Masses 1, 2, 5, 5 and 10 with charges 2, 2, 1, 2 and 2 in a 3D trap, at coupling 0.2

In the 3D continuum (ħ = 1), with no exchange symmetry imposed,
H = p₁²/2 + p₂²/4 + p₃²/10 + p₄²/10 + p₅²/20 + r₁² + r₂² + r₃²/2 + r₄² + r₅² + 0.8/r₁₂ + 0.4/r₁₃ + 0.8/r₁₄ + 0.8/r₁₅ + 0.4/r₂₃ + 0.8/r₂₄ + 0.8/r₂₅ + 0.4/r₃₄ + 0.4/r₃₅ + 0.8/r₄₅.
Bound the lowest energy E.

Final and intermediate bounds are rounded outwards (lower ones down, upper ones up), with their coefficients rounded in the safe direction. Gaps come from the printed bounds.

1. No repulsion. Dropping the positive repulsion leaves independent oscillators, so E ≥ (3/2)(√2 + 1 + √5/5 + √10/5 + √5/5) ≥ 5.911.

2. Tangents. By convexity in r², g/r ≥ 3g/(2d) − gr²/(2d³):
d = 1.6: 0.8/r₁₂ ≥ 0.75 − 0.196r₁₂²/2
d = 1.6: 0.4/r₁₃ ≥ 0.375 − 0.098r₁₃²/2
d = 1.5: 0.8/r₁₄ ≥ 0.8 − 0.238r₁₄²/2
d = 1.5: 0.8/r₁₅ ≥ 0.8 − 0.238r₁₅²/2
d = 1.5: 0.4/r₂₃ ≥ 0.4 − 0.119r₂₃²/2
d = 1.4: 0.8/r₂₄ ≥ 0.8571 − 0.292r₂₄²/2
d = 1.4: 0.8/r₂₅ ≥ 0.8571 − 0.292r₂₅²/2
d = 1.4: 0.4/r₃₄ ≥ 0.4285 − 0.146r₃₄²/2
d = 1.3: 0.4/r₃₅ ≥ 0.4615 − 0.183r₃₅²/2
d = 1.3: 0.8/r₄₅ ≥ 0.9230 − 0.365r₄₅²/2
The potential is then at least 6.6522 + Σ Kᵢⱼrᵢ·rⱼ/2, with K = [1.23, 0.196, 0.098, 0.238, 0.238; 0.196, 1.101, 0.119, 0.292, 0.292; 0.098, 0.119, 0.454, 0.146, 0.183; 0.238, 0.292, 0.146, 0.959, 0.365; 0.238, 0.292, 0.183, 0.365, 0.922].

3. A sum of squares. For symmetric B and the mass matrix M, Σ ‖(∇ⱼ + (Br)ⱼ)ψ‖²/(2mⱼ) ≥ 0 says that the kinetic energy plus r·BM⁻¹Br/2 is at least (3/2)Σ Bᵢᵢ/mᵢ. B = [1.09, 0.1, 0.06, 0.14, 0.15; 0.1, 1.45, 0.1, 0.23, 0.25; 0.06, 0.1, 1.44, 0.16, 0.26; 0.14, 0.23, 0.16, 2.08, 0.44; 0.15, 0.25, 0.26, 0.44, 2.82] leaves
K − BM⁻¹B = [0.03001, 0.00311, 0.00194, 0.00714, 0.00426; 0.00311, 0.02092, −0.00216, 0.00137, −0.00019; 0.00194, −0.00216, 0.0188, 0.00202, −0.00078; 0.00714, 0.00137, 0.00202, 0.02319, −0.00019; 0.00426, −0.00019, −0.00078, −0.00019, 0.02077],
which is diagonally dominant, hence nonnegative. Dropping it, E ≥ 6.6522 + (3/2)(1.09 + 1.45/2 + 1.44/5 + 2.08/5 + 2.82/10) ≥ 10.853.

4. A Gaussian trial state. In exp(−r·Cr/20), ⟨pᵢ²⟩ = 0.15Cᵢᵢ, and each Cartesian component has the covariance 5C⁻¹. A component of rᵢⱼ has the variance σ² = 5(C⁻¹ᵢᵢ + C⁻¹ⱼⱼ − 2C⁻¹ᵢⱼ), and ⟨1/rᵢⱼ⟩ = √(2/π)/σ. Take C = [10, 1, 1, 2, 2; 1, 13, 1, 3, 3; 1, 1, 13, 2, 3; 2, 3, 2, 19, 5; 2, 3, 3, 5, 24], whose leading minors are 10, 129, 1656, 29463, 639586, with C⁻¹ = [66345, −2797, −3233, −5232, −3685; −2797, 52137, −1705, −6518, −4713; −3233, −1705, 51309, −3418, −5219; −5232, −6518, −3418, 37200, −6072; −3685, −4713, −5219, −6072, 29463]/639586.
Kinetic energy: 0.075(10 + 13/2 + 13/5 + 19/5 + 24/10) = 1.8975
Trap: (15/2)(2·66345 + 2·52137 + 51309 + 2·37200 + 2·29463)/639586 ≤ 4.9439
Repulsion: √(255834.4/π)·(0.8/√124076 + 0.4/√124120 + 0.8/√114009 + 0.8/√103178 + 0.4/√106856 + 0.8/√102373 + 0.8/√91026 + 0.4/√95345 + 0.4/√91210 + 0.8/√78807) ≤ 5.7392
So E ≤ 1.8975 + 4.9439 + 5.7392 ≤ 12.581.

Result: 10.853 ≤ E ≤ 12.581. The gap is 25.9% of the trial energy's rise above step 1, 6.67.

Second case. With no exchange symmetry imposed,
H = p₁²/2 + p₂²/4 + p₃²/10 + p₄²/10 + p₅²/20 + r₁² + r₂² + r₃²/2 + r₄² + r₅² + 2/r₁₂ + 1/r₁₃ + 2/r₁₄ + 2/r₁₅ + 1/r₂₃ + 2/r₂₄ + 2/r₂₅ + 1/r₃₄ + 1/r₃₅ + 2/r₄₅.

1. No repulsion. Dropping the positive repulsion leaves independent oscillators, so E ≥ (3/2)(√2 + 1 + √5/5 + √10/5 + √5/5) ≥ 5.91.

2. Tangents. By convexity in r², g/r ≥ 3g/(2d) − gr²/(2d³):
d = 1.9: 2/r₁₂ ≥ 1.578 − 0.292r₁₂²/2
d = 2: 1/r₁₃ ≥ 0.75 − 0.125r₁₃²/2
d = 1.8: 2/r₁₄ ≥ 1.666 − 0.343r₁₄²/2
d = 1.8: 2/r₁₅ ≥ 1.666 − 0.343r₁₅²/2
d = 2: 1/r₂₃ ≥ 0.75 − 0.125r₂₃²/2
d = 1.7: 2/r₂₄ ≥ 1.764 − 0.408r₂₄²/2
d = 1.7: 2/r₂₅ ≥ 1.764 − 0.408r₂₅²/2
d = 1.7: 1/r₃₄ ≥ 0.882 − 0.204r₃₄²/2
d = 1.7: 1/r₃₅ ≥ 0.882 − 0.204r₃₅²/2
d = 1.7: 2/r₄₅ ≥ 1.764 − 0.408r₄₅²/2
The potential is then at least 13.466 + Σ Kᵢⱼrᵢ·rⱼ/2, with K = [0.897, 0.292, 0.125, 0.343, 0.343; 0.292, 0.767, 0.125, 0.408, 0.408; 0.125, 0.125, 0.342, 0.204, 0.204; 0.343, 0.408, 0.204, 0.637, 0.408; 0.343, 0.408, 0.204, 0.408, 0.637].

3. A sum of squares. B = [0.92, 0.17, 0.08, 0.24, 0.25; 0.17, 1.16, 0.09, 0.39, 0.41; 0.08, 0.09, 1.22, 0.28, 0.31; 0.24, 0.39, 0.28, 1.51, 0.5; 0.25, 0.41, 0.31, 0.5, 2.03] leaves
K − BM⁻¹B = [0.0171, 0.00659, 0.00304, −0.00041, −0.00156; 0.00659, 0.01645, 0.00269, −0.00232, −0.00011; 0.00304, 0.00269, 0.00858, −0.00113, −0.00102; −0.00041, −0.00232, −0.00113, 0.00665, −0.00181; −0.00156, −0.00011, −0.00102, −0.00181, 0.00914],
which is diagonally dominant, hence nonnegative. Dropping it, E ≥ 13.466 + (3/2)(0.92 + 1.16/2 + 1.22/5 + 1.51/5 + 2.03/10) ≥ 16.83.

4. A Gaussian trial state. Take C = [8, 2, 1, 2, 3; 2, 11, 1, 4, 4; 1, 1, 10, 3, 3; 2, 4, 3, 14, 6; 3, 4, 3, 6, 16], whose leading minors are 8, 84, 825, 9650, 117769, with C⁻¹ = [16262, −1836, −560, −731, −2211; −1836, 12649, 266, −2597, −1894; −560, 266, 12910, −2075, −1604; −731, −2597, −2075, 10961, −2935; −2211, −1894, −1604, −2935, 9650]/117769.
Kinetic energy: 0.075(8 + 11/2 + 10/5 + 14/5 + 16/10) ≤ 1.493
Trap: (15/2)(2·16262 + 2·12649 + 12910 + 2·10961 + 2·9650)/117769 ≤ 7.130
Repulsion: √(47107.6/π)·(2/√32583 + 1/√30292 + 2/√28685 + 2/√30334 + 1/√25027 + 2/√28804 + 2/√26087 + 1/√28021 + 1/√25768 + 2/√26481) ≤ 11.646
So E ≤ 1.493 + 7.130 + 11.646 ≤ 20.27.

Result: 16.83 ≤ E ≤ 20.27. The gap is 24.0% of the trial energy's rise above step 1, 14.36.